Confining the equilibrium size of ¹Σg⁺ in two electrons on two charges 5/4

Two electrons move in the continuum around fixed point charges: X(1) and X(2) are a distance R apart. In atomic units Ĥ = h₁ + h₂ + 1/r₁₂ + C/R, with h = −∇²/2 − (5/4)/r_X(1) − (5/4)/r_X(2). Here C/R is the centres' exact repulsion, so C is 1.5625. The point group is D∞h, of whose rotations about the z axis only multiples of 45° are used to sort the states. E(R) is the lowest level in ¹Σg⁺ (totally symmetric). Where is its minimum?

Bounds are rounded outwards (lower ones down, upper ones up), and each chord's constant term comes from its rounded slope. Gaps and percentages come from the printed numbers, and the gaps are rounded up.

At each size, h is replaced by certified lower bounds on its levels, and 1/r₁₂ by the smaller (Q r₁₂ Q)⁻¹ on a set Q of orbital pairs. That is Bazley's lower bound on E, and it also gives a ρ below the next level. A normalized ψ of K correlated Gaussians gives the upper bound λ, with residual r = (Ĥ − λ)ψ. For a shift c that makes Ĥ + c positive, (Ĥ − E)(Ĥ − ρ)/(Ĥ + c) ≥ 0. This weighted form of Temple's inequality puts E within the gap μ(ρ + c)/(ρ − λ) of λ, for a certified μ ≥ ⟨r|(Ĥ + c)⁻¹|r⟩, rounded up far enough to cover the rounding of λ. An uncertified scan with a small basis locates the well and guides the choice of sizes. At R = 1.3, where ρ = −0.947 and c = 4.899:

K | λ | weighted gap
8 | −1.7561 | 0.00722·3.952/0.8091 ≤ 0.0353
16 | −1.75861 | 0.00113·3.952/0.81161 ≤ 0.00551
32 | −1.759012 | 9.95×10⁻⁵·3.952/0.812012 ≤ 0.000485
64 | −1.7590455 | 6.16×10⁻⁶·3.952/0.8120455 ≤ 0.0000300
128 | −1.75904745 | 3.92×10⁻⁷·3.952/0.81204745 ≤ 0.00000191

The well's lowest upper bound is U = −1.75904745, at R = 1.3. Other sizes, each with its own c, can do with fewer Gaussians where they lie well above that:

R | Bazley | ρ | K | λ | weighted gap | best lower bound L | seconds
0.6 | −1.2856 | −0.157 | 8 | −1.2402 | 0.00615·6.239/1.0832 ≤ 0.0355 | −1.2757 | 4.1
1.03 | −1.7617 | −0.828 | 32 | −1.723622 | 6.93×10⁻⁵·4.856/0.895622 ≤ 0.000376 | −1.723998 | 5.0
1.21 | −1.7907 | −0.916 | 64 | −1.7558072 | 5.21×10⁻⁶·4.593/0.8398072 ≤ 0.0000285 | −1.7558357 | 7.4
1.272 | −1.7917 | −0.937 | 64 | −1.7586975 | 5.53×10⁻⁶·3.935/0.8216975 ≤ 0.0000265 | −1.7587240 | 6.6
1.293 | −1.7915 | −0.944 | 128 | −1.75901042 | 6.59×10⁻⁷·3.948/0.81501042 ≤ 0.00000320 | −1.75901362 | 14
1.299 | −1.7914 | −0.947 | 128 | −1.75904412 | 4.61×10⁻⁷·3.951/0.81204412 ≤ 0.00000225 | −1.75904637 | 14
1.3 | −1.7914 | −0.947 | 128 | −1.75904745 | 3.92×10⁻⁷·3.952/0.81204745 ≤ 0.00000191 | −1.75904936 | 16
1.3105 | −1.7912 | −0.950 | 128 | −1.75904329 | 4.03×10⁻⁷·3.958/0.80904329 ≤ 0.00000198 | −1.75904527 | 14
1.318 | −1.7910 | −0.952 | 128 | −1.75899784 | 6.74×10⁻⁷·3.963/0.80699784 ≤ 0.00000331 | −1.75900115 | 17
1.343 | −1.7899 | −0.959 | 64 | −1.7586034 | 5.92×10⁻⁶·3.978/0.7996034 ≤ 0.0000295 | −1.7586329 | 7.7
1.42 | −1.7894 | −0.978 | 64 | −1.7553636 | 6.04×10⁻⁶·3.822/0.7773636 ≤ 0.0000297 | −1.7553933 | 7.0
1.65 | −1.7616 | −1.003 | 32 | −1.733661 | 0.000114·3.551/0.730661 ≤ 0.000555 | −1.734216 | 6.0
2.4 | −1.6521 | −1.033 | 16 | −1.63669 | 0.00132·3.216/0.60369 ≤ 0.00704 | −1.64373 | 4.5
4.2 | −1.5547 | −1.173 | 8 | −1.5510 | 0.00428·3.155/0.3780 ≤ 0.0358 | −1.5547 | 2.9
8 | −1.5550 | −1.086 | 8 | −1.55429 | 0.00111·3.419/0.46829 ≤ 0.00811 | −1.5550 | 3.4
15 | −1.5586 | −1.027 | 8 | −1.55791 | 0.00109·3.569/0.53091 ≤ 0.00733 | −1.5586 | 3.4

Scaling lengths by R turns R²Ĥ into a kinetic energy plus R times a fixed potential, so R²E is concave and lies above its chords. Between sizes a and b, R²(E − U) is therefore at least its own chord less |U|(R − a)(b − R). Give each size with L > U the reach w = R√((L − U)/|U|), rounded down. By Cauchy–Schwarz, E stays above U between two sizes whose reaches add up to more than the step between them:

R | L − U | w | w + next w, against the step
0.6 | 0.48334745 | 0.314 | 0.459 > 0.43
1.03 | 0.03504945 | 0.145 | 0.1967 > 0.18
1.21 | 0.00321175 | 0.0517 | 0.0689 > 0.062
1.272 | 0.00032345 | 0.0172 | 0.02287 > 0.021
1.293 | 0.00003383 | 0.00567 | 0.00668 > 0.006
1.299 | 0.00000108 | 0.00101 | —
1.3 | −0.00000191 | no reach | —
1.3105 | 0.00000218 | 0.00145 | 0.00821 > 0.0075
1.318 | 0.00004630 | 0.00676 | 0.02736 > 0.025
1.343 | 0.00041455 | 0.0206 | 0.0853 > 0.077
1.42 | 0.00365415 | 0.0647 | 0.2607 > 0.23
1.65 | 0.02483145 | 0.196 | 0.81 > 0.75
2.4 | 0.11531745 | 0.614 | 2.044 > 1.8
4.2 | 0.20434745 | 1.43 | 4.15 > 3.8
8 | 0.20404745 | 2.72 | 7.78 > 7
15 | 0.20044745 | 5.06 | —

For small R, uniting the centres and dropping the electrons' repulsion (1s², charge 5/2) gives E ≥ −6.25 + 1.5625/R, which is at least −1.05 up to R = 0.3. Its reach there is 0.19, and 0.504 > 0.3 joins it to R = 0.6. For large R, the lowest level of h is above −0.8647 at R = 15 and never falls on stretching (Lieb and Simon), so from there on E ≥ −1.7294 > U. Over all R, then, E is lowest between R = 1.299 and 1.3105 (±0.44%). The chords there, rounded down to R²E ≥ 2.97706558 − 4.57681462R and 2.99593478 − 4.59132939R, keep E above −1.7590494 and −1.7590759, so that minimum is in [−1.7590759, −1.75904745]. E is at least −1.5547 at R = 4.2 and down to −1.55791 or less at 15, so a barrier separates the well from the latter size. Scaling a trial function of kinetic energy T from its own size a gives E(R) ≤ T(a/R)² + (λ − T)(a/R). That is weakest between R = 4.2 and 8, where T = 1.5273 and 1.5620, and keeps E below −1.39 all the way. So the barrier is between 0.20434745 and 0.3690759 high. The minimum is between 0.19654745 and 0.1965759 below separated centres with one 1s electron on a charge 5/4 and one 1s electron on another charge 5/4 (−25/32 − 25/32 = −1.5625), a depth known to ±0.0072%. Bazley's bounds alone first exceed U at R = 0.6 and 2.4, going outwards.